The second heavy-hole miniband of a Ge/SiGe superlattice with eight layers in 13.9 nm

At zero in-plane momentum, a heavy hole's envelope u(z) has H = −(d/dz) p (d/dz) + V, with p = (38.1/m) meV nm² for a relative mass m. These model layers repeat without end:

layer | material | d (nm) | V (meV) | m
1 | Si0.3Ge0.7 | 1.5 | 210 | 0.22
2 | Ge | 2 | 0 | 0.2
3 | Si0.15Ge0.85 | 1.2 | 100 | 0.21
4 | Si0.3Ge0.7 | 2 | 210 | 0.22
5 | Si0.15Ge0.85 | 2 | 100 | 0.21
6 | Si0.3Ge0.7 | 1.2 | 210 | 0.22
7 | Ge | 2.5 | 0 | 0.2
8 | Si0.15Ge0.85 | 1.5 | 100 | 0.21

Enclose miniband 2 for all Bloch vectors, in meV.

All bounds are rounded outwards (lower ones down, upper ones up). Widths, gaps and percentages come from the printed bounds.

A free (Neumann) cut lets u jump, so it can only lower the levels. A hard (Dirichlet) one forces u = 0, and can only raise them. Neither leaves any dependence on the Bloch vector. Cutting all eight interfaces leaves boxes with levels V + p(jπ/d)², from j = 0 if free and j = 1 if hard. Here p ≈ 173.182, 190.50, 181.4286, 173.182, 181.4286, 173.182, 190.50, 181.4286 and pπ²/d² ≈ 759.66, 470.04, 1243.5, 427.31, 447.66, 1187.0, 300.83, 795.83. Rounded outwards, the free levels start 0, 0, 100 and the hard ones 301, 471, 548.

Cutting through the middles of layers 1, 4 and 6 leaves three wells.

between layers | lowest free levels ≥ | lowest hard levels ≤
1 and 4 | 74.2, 222.8 | 113.0, 377.8
4 and 6 | 143.9 | 249.1
6 and 1 | 57.7, 188.3 | 93.1, 317.7

Sorted, these put miniband 2 in [74.2, 113.0] and miniband 3 above 143.9, which proves a gap between them.

Each level is certified by a count. A layer's solution with end values u and w gives ⟨H − E⟩ = a(u² + w²) − 2buw, where q = √(|E − V|/p), a = pq cot qd and b = pq/sin qd (hyperbolic if E < V). Adding these forms gives an exact Schur complement, a cyclic matrix in which neighbouring interfaces couple by −b (the last by +b if u is antiperiodic). So the levels below E number Σ ⌊qd/π⌋, over layers with E > V, plus that matrix's negative pivots (Wittrick–Williams).

By Floquet theory the bottom of miniband 2 is the second antiperiodic level. At E = 91.2, with p and q unrounded in the later columns:

layer | E − V | q | qd | a | b
1 | −118.8 | 0.8282 | 1.242 | 169.52 | 90.35
2 | 91.2 | 0.6919 | 1.384 | 24.94 | 134.15
3 | −8.8 | 0.2202 | 0.264 | 154.69 | 149.44
4 | −118.8 | 0.8282 | 1.656 | 154.28 | 56.81
5 | −8.8 | 0.2202 | 0.440 | 96.51 | 87.85
6 | −118.8 | 0.8282 | 0.994 | 188.98 | 123.04
7 | 91.2 | 0.6919 | 1.730 | −21.13 | 133.49
8 | −8.8 | 0.2202 | 0.330 | 125.32 | 118.78

From the interface before layer 1, the diagonal is 294.84, 194.46, 179.63, 308.97, 250.79, 285.49, 167.85, 104.19 and the corner entry 118.78. These rounded entries have pivots 295, 167, 71.7, −2.4, 1593, 281, 114, 8.8, of the same signs as the exact ones, so the count is 0 + 1 = 1 and the bottom is above 91.2.

The top of miniband 2 is the second periodic level. At E = 92.9:

layer | E − V | q | qd | a | b
1 | −117.1 | 0.8223 | 1.233 | 168.81 | 90.65
2 | 92.9 | 0.6983 | 1.397 | 23.40 | 135.07
3 | −7.1 | 0.1978 | 0.237 | 154.02 | 149.78
4 | −117.1 | 0.8223 | 1.645 | 153.44 | 57.12
5 | −7.1 | 0.1978 | 0.396 | 95.40 | 88.39
6 | −117.1 | 0.8223 | 0.987 | 188.37 | 123.31
7 | 92.9 | 0.6983 | 1.746 | −23.52 | 135.10
8 | −7.1 | 0.1978 | 0.297 | 124.48 | 119.20

From the interface before layer 1, the diagonal is 293.29, 192.21, 177.42, 307.46, 248.84, 283.77, 164.85, 100.96 and the corner entry −119.20. These rounded entries have pivots 293, 164, 66.3, −30.9, 355, 262, 107, −2.3, of the same signs as the exact ones, so the count is 0 + 2 = 2 and the top is below 92.9.

Bisecting on the same count gives the levels for each choice of cut:

cut at | bottom ≥ | top ≤ | excess over the last row's width | time
every interface | 0 | 471 | 3.0×10⁴% | –
every barrier | 74.2 | 113.0 | 2356% | 0.4 s
middle of layer 1 only | 76.9 | 106.3 | 1761% | 0.1 s on average
middle of layer 2 only | 77.6 | 170.0 | 5748% | –
middle of layer 3 only | 75.0 | 134.8 | 3685% | –
middle of layer 4 only | 88.74 | 96.08 | 365% | –
middle of layer 5 only | 91.28 | 92.88 | 1.3% | –
middle of layer 6 only | 90.65 | 97.91 | 359% | –
middle of layer 7 only | 82.7 | 170.7 | 5470% | –
middle of layer 8 only | 86.8 | 98.3 | 628% | –
no cut | 91.28 | 92.86 | – | 0.1 s

The free cut in layer 1 loses about 14 at the bottom. Adding γu² just after it and subtracting γu² just before it changes nothing in the uncut crystal, but makes the bound 86.65 at γ = 86, 91.26 at γ = 170 and 78.87 at γ = 350 meV nm. These γ are chosen from the uncut crystal's edge state, as about half, once and twice its p(du/dz)/u ≈ 173 there.

With no cut, the bottom is also at most 91.29 and the top at least 92.85, so the width lies in [1.56, 1.58]. Miniband 1 ends in [70.61, 70.62], so the gap below lies in [20.66, 20.68]. Miniband 3 starts in [171.34, 171.35], so the gap above lies in [78.48, 78.50].